Gap of a valence-bond solid of spin 2

An infinite chain repeats the sites A, B, of spins 2, 2. H = Σhᵢ has 2P(4) on AB and P(2) + P(3) + P(4) on BA, where P(J) projects two neighbours on total spin J. Bound the bulk gap Δ.

All bounds are rounded outwards (lower ones down, upper ones up). The percentage width comes from the printed bounds, as does the percentage after “at least”, which is rounded down.

The ground state Ω has n = 1, 3 spin-½ singlets on AB, BA, which caps J at 3, 1, and is unique by the AKLT argument. With x = Sᵢ·Sᵢ₊₁:
AB: J = 0, 1, 2, 3, 4 has x = −6, −5, −3, 0, 4, so h = (x + 6)(x + 5)(x + 3)x/1260
BA: J = 0, 1, 2, 3, 4 has x = −6, −5, −3, 0, 4, so h = (x + 6)(x + 5)(x − 2)(x − 3)/180

Upper bounds. The single mode ΣuᵢSᵢᶻΩ is orthogonal to Ω. Sᵢᶻ raises a bond's total spin J by at most 1, so the bond costs K|uᵢ − uᵢ₊₁|², with K the product of the top J's probability, the mean squared matrix element and the first penalty. Correlations are ⟨SᵢᶻSⱼᶻ⟩ = (Sᵢ+1)(Sⱼ+1)/3 times −n/(n+2) for each bond between.
bond | J: probability | squared element | K | −n/(n+2)
AB | 0: 1/10, 1: 27/100, 2: 7/20, 3: 7/25 | 3 → 4: 3/7 | 6/25 | −1/3
BA | 0: 2/5, 1: 3/5 | 1 → 2: 7/6 | 7/10 | −3/5
For uᵢ = (−1)ⁱ a cell has energy 94/25 and squared norm 14, so Δ ≤ 47/175. Optimizing a plane wave that alters Ω's matrix-product tensors on 1, 2, 3 sites (10, 62, 202 parameters, 0.3 s) gives Δ ≤ 0.268, 0.224, 0.220 at a phase per cell of 0. On 2 sites, waves with Sᶻ = 0, 1, 2 give 0.224, 0.224, 0.596.

On three sites the penalized spins of the two bonds overlap by 6j symbols. The lowest sectors of h₁ + h₂ with several states in which both bonds can be penalized:
sites | total spin | bond spins | overlaps | least nonzero level
ABA | 2 | 4 × 2,3,4 | [[6√5/35,3√7/70,1/70]] | (E − 1)²(25E² − 75E + 42) = 0, E = (15 − √57)/10
ABA | 3 | 4 × 2,3,4 | [[3√10/14,√21/14,1/14]] | (E − 1)²(7E² − 21E + 6) = 0, E = (21 − √273)/14
ABA | 4 | 4 × 2,3,4 | [[√110/14,√77/14,3/14]] | 1
ABA | 5 | 4 × 3,4 | [[√3/2,1/2]] | 1
BAB has the same least levels as ABA.
Over all sectors, listed or not, the nonzero levels are at least 0.3198 on ABA and BAB. As H² ≥ Σ(hᵢ + hᵢ₊₁)² − Σhᵢ², and h² is at most its largest weight times h, H² ≥ γH holds with γ, set by AB, equal to 0.3198 + 0.3198 − 2, which is not positive.

A short certificate, checked exactly:
on ABAB, 0.504{h₁,h₂} + {h₁,h₃} + 0.504{h₂,h₃} + 0.964P₁(4) + 0.54P₂(2) + 0.62P₂(3) + 0.95P₂(4) + 0.964P₃(4) ≥ 0
on BABA, 0.496{h₁,h₂} + {h₁,h₃} + 0.496{h₂,h₃} + 0.2P₁(2) + 0.2P₁(3) − 0.008P₁(4) + 1.956P₂(4) + 0.202P₃(2) + 0.122P₃(3) ≥ 0
More distant products are ≥ 0, so adding the translates gives H² ≥ 0.058H, and Δ ≥ 0.058.

Lower bounds. Let εₘ be the least nonzero level of m consecutive terms with open ends. Terms more than 1 apart commute, so their products are ≥ 0, and ‖h‖ ≤ 2. Squaring the block and adding its translates, as Knabe did, then gives Δ ≥ (mεₘ − 2)/(m − 1), which no length below makes positive. More flexibly, a semidefinite program makes Σᵢⱼhᵢhⱼ/(m − |i − j|) − γΣhᵢ/m + Y⊗1 − 1⊗Y ≥ 0 on the block, where Y acts on the excited states of m − 1 terms, within each total spin. Over all translates Y cancels and only distant products are missing, so H² ≥ γH and Δ ≥ γ.
m | largest matrix | εₘ ≥ | its total spin and sites | unknowns in Y | γ | seconds
2 | 5 | 0.3198 | 3, ABA | 4 | fails (≈ −0.70) | 0.04
3 | 17 | 0.2793 | 2, ABAB | 68 | 0.0911 | 0.3
4 | 70 | 0.2680 | 3, ABABA | 1103 | 0.207 | 2
5 | 295 | 0.2542 | 4, ABABAB | – | not run | 0.5

What mattered at m = 4. Each version of that inequality is limited by a worst block state (uncertified), whose products at distance 0, 1, … add up to about the best γ, in units of its energy. With Y = 0 it has 16, 34, 34, 16% of its energy on successive terms (averaged over degenerate states), whereas Y forces equal shares, on average over where the block starts.
version | % of its energy in the leading parts of h | products by distance | γ
Y = 0 | BA(2): 59, AB(4): 35, BA(3): 6, the rest: <1 | 1.344, −1.524, 0.162, 0.003 | none
no products beyond distance 1 | BA(2): 55, AB(4): 35, BA(3): 9, the rest: 1 | 1.350, −1.502 | none
full | BA(2): 63, AB(4): 33, BA(3): 4, the rest: <1 | 1.330, −1.304, 0.176, 0.005 | 0.207

So 0.207 ≤ Δ ≤ 0.220, a width of 5.9% of the upper bound. The bound from the best explicit u above is too high by at least 22%.